Quantum bond vibrations in a C₁₈H₁₂ skeleton with one four-membered ring and three six-membered rings

In a Su–Schrieffer–Heeger model without Coulomb terms, 18 π electrons in all, each of spin ½, move on 18 carbon atoms, bonded along 1–2–3–4–5–6–7–8–9–10–11–12–13–14–15–16–17–18–13, 1–4, 3–8, 7–12. The one-electron matrix h has −t on each of the 21 bonds, and each t is the coordinate of its own untruncated oscillator, with the potential (t − 1)²/κ and the quantum ω. In units of an unstrained bond's hopping, κ = 0.4 and ω = 0.1. Enclose the ground energy E, counted from the free oscillators' zero-point energy.

Bounds are rounded outwards (lower ones down, upper ones up), and both terms of a bond's energy are rounded so as to lower it. The tables' gaps come from the printed numbers.

At t = 1, det(x + h) = (x − 1)(x + 1)(x¹⁶ − 20x¹⁴ + 158x¹² − 634x¹⁰ + 1385x⁸ − 1635x⁶ + 956x⁴ − 213x² + 4). The occupied Hückel levels are −2.512, −2.198, −1.868, −1.456, −1.287, −1.051, −1.000, −0.686, −0.144, which before rounding give −24.401. A Lewis structure that doubles 1–4, 2–3, 5–6, 7–12, 8–9, 10–11, 13–18, 14–15, 16–17, at t = 1.4, gives E ≤ −9·2.4 = −21.6.

At any geometry the electrons' energy is at least −tr|X|, with X = h − μ, and tr|X| ≤ tr(A + XA⁻¹X)/2 for every matrix A > 0. That is quadratic in the t's, so H lies above a set of softened harmonic oscillators. For μ = 0 and a diagonal A, each atom adds −A/2. A bond gains −ct², with c the mean of 1/A on its two atoms, and its ground energy is −c/(1 − κc) + (ω/2)(√(1 − κc) − 1).
A = 1.9, as in McClelland's bound, gives E ≥ −18·0.95 − 21(0.6667 + 0.0056) = −31.2183. Better, take A = 1.8 on the twelve atoms with two bonds and 2.2 on the six atoms with three bonds:
eight bonds of type 2–2: c = 5/9, 1 − κc = 7/9, energy −0.7143 − 0.006
eight bonds of type 2–3: c = 50/99, 1 − κc = 79/99, energy −0.633 − 0.0054
five bonds of type 3–3: c = 5/11, 1 − κc = 9/11, energy −0.5556 − 0.0048
So E ≥ −(12·1.8 + 6·2.2)/2 − 8·0.7203 − 8·0.6384 − 5·0.5604 = −31.0716.

From above, relaxing the bonds to t = 1 + κp, with p the bond order, moves the levels to −3.05, −2.69, −2.32, −1.82, −1.59, −1.28, −1.27, −0.91, −0.37, at an elastic cost of 3.107. From the unrounded levels, that determinant gives E ≤ −27.488, and mixing in states with one phonon and one electron–hole pair gives E ≤ −27.532 (20 ms). The unrounded levels' HOMO–LUMO gap goes from 0.287 to 0.732. The tables give upper minus lower bound relative to the upper bound's gain over Hückel, here 3.131. The choice A = |X|, with μ at the Fermi level, makes the inequality exact at one geometry. At the relaxed one its diagonal is 1.44, 1.46, 1.72, 1.79, 1.66, 1.58, 1.93, 1.96, 1.59, 1.68, 1.61, 1.89, 1.96, 1.64, 1.70, 1.66, 1.70, 1.64. The first two rows are worked above, and each later bound is a separate certificate with a full matrix A.
A | E ≥ | gap
a number | −31.2183 | 118%
by number of bonds | −31.0716 | 113%
|X| with every t ≈ 1.23 | no bound: the oscillators are unstable | undefined
|X| at the relaxed geometry | −27.693 | 5.1%
optimized (7 ms) | −27.690 | 5.0%

At the relaxed geometry the comparison potential touches the true one and is convex, so for classical nuclei that geometry is the global minimum (to 10⁻⁶ in energy). The optimized A leaves frequencies of 0.49 to 0.91 times ω. Against the determinant it loses 0.202, 1.7% of that in the potential's minimum and 98.3% in zero-point energy, while the phonon admixture gains 0.044. Uncertified:
bonds | Hückel p | relaxed t | mean t in the lower bound
1–2 | 0.91 | 1.38 | 1.36
1–4 | 0.17 | 1.05 | 1.07
2–3 | 0.20 | 1.06 | 1.08
3–4 | 0.61 | 1.26 | 1.24
3–8 | 0.61 | 1.24 | 1.24
4–5 | 0.69 | 1.27 | 1.27
5–6 | 0.61 | 1.26 | 1.26
6–7 | 0.63 | 1.25 | 1.24
7–8 | 0.46 | 1.19 | 1.19
7–12 | 0.49 | 1.19 | 1.20
8–9 | 0.53 | 1.21 | 1.21
9–10 | 0.73 | 1.30 | 1.29
10–11 | 0.59 | 1.23 | 1.23
11–12 | 0.68 | 1.28 | 1.27
12–13 | 0.39 | 1.14 | 1.15
13–14, 13–18 | 0.61 | 1.25 | 1.25
14–15, 17–18 | 0.68 | 1.27 | 1.27
15–16, 16–17 | 0.66 | 1.26 | 1.26

one change | range of relaxed t | E ≥, relaxed A | E ≥, optimized A | E ≤ | gap
ω = 0.03 | as above | −27.550 | −27.550 | −27.501 | 1.6%
ω = 0.3 | as above | −28.103 | −28.073 | −27.608 | 14%
ω = 0.5 | as above | −28.513 | −28.435 | −27.672 | 23%
ω = 1 | as above | −29.536 | −29.274 | −27.798 | 43%
κ = 0.1 | 1.02 to 1.09 | −25.236 | −25.235 | −25.182 | 6.8%
κ = 0.2 | 1.03 to 1.19 | −26.060 | −26.058 | −25.964 | 6.0%
κ = 0.3 | 1.04 to 1.28 | −26.878 | −26.875 | −26.747 | 5.5%
κ = 1.2 | 1.10 to 2.17 | unstable | −34.186 | −33.851 | 3.5%
κ = 1.5 | 1.10 to 2.47 | unstable | −36.630 | −36.237 | 3.3%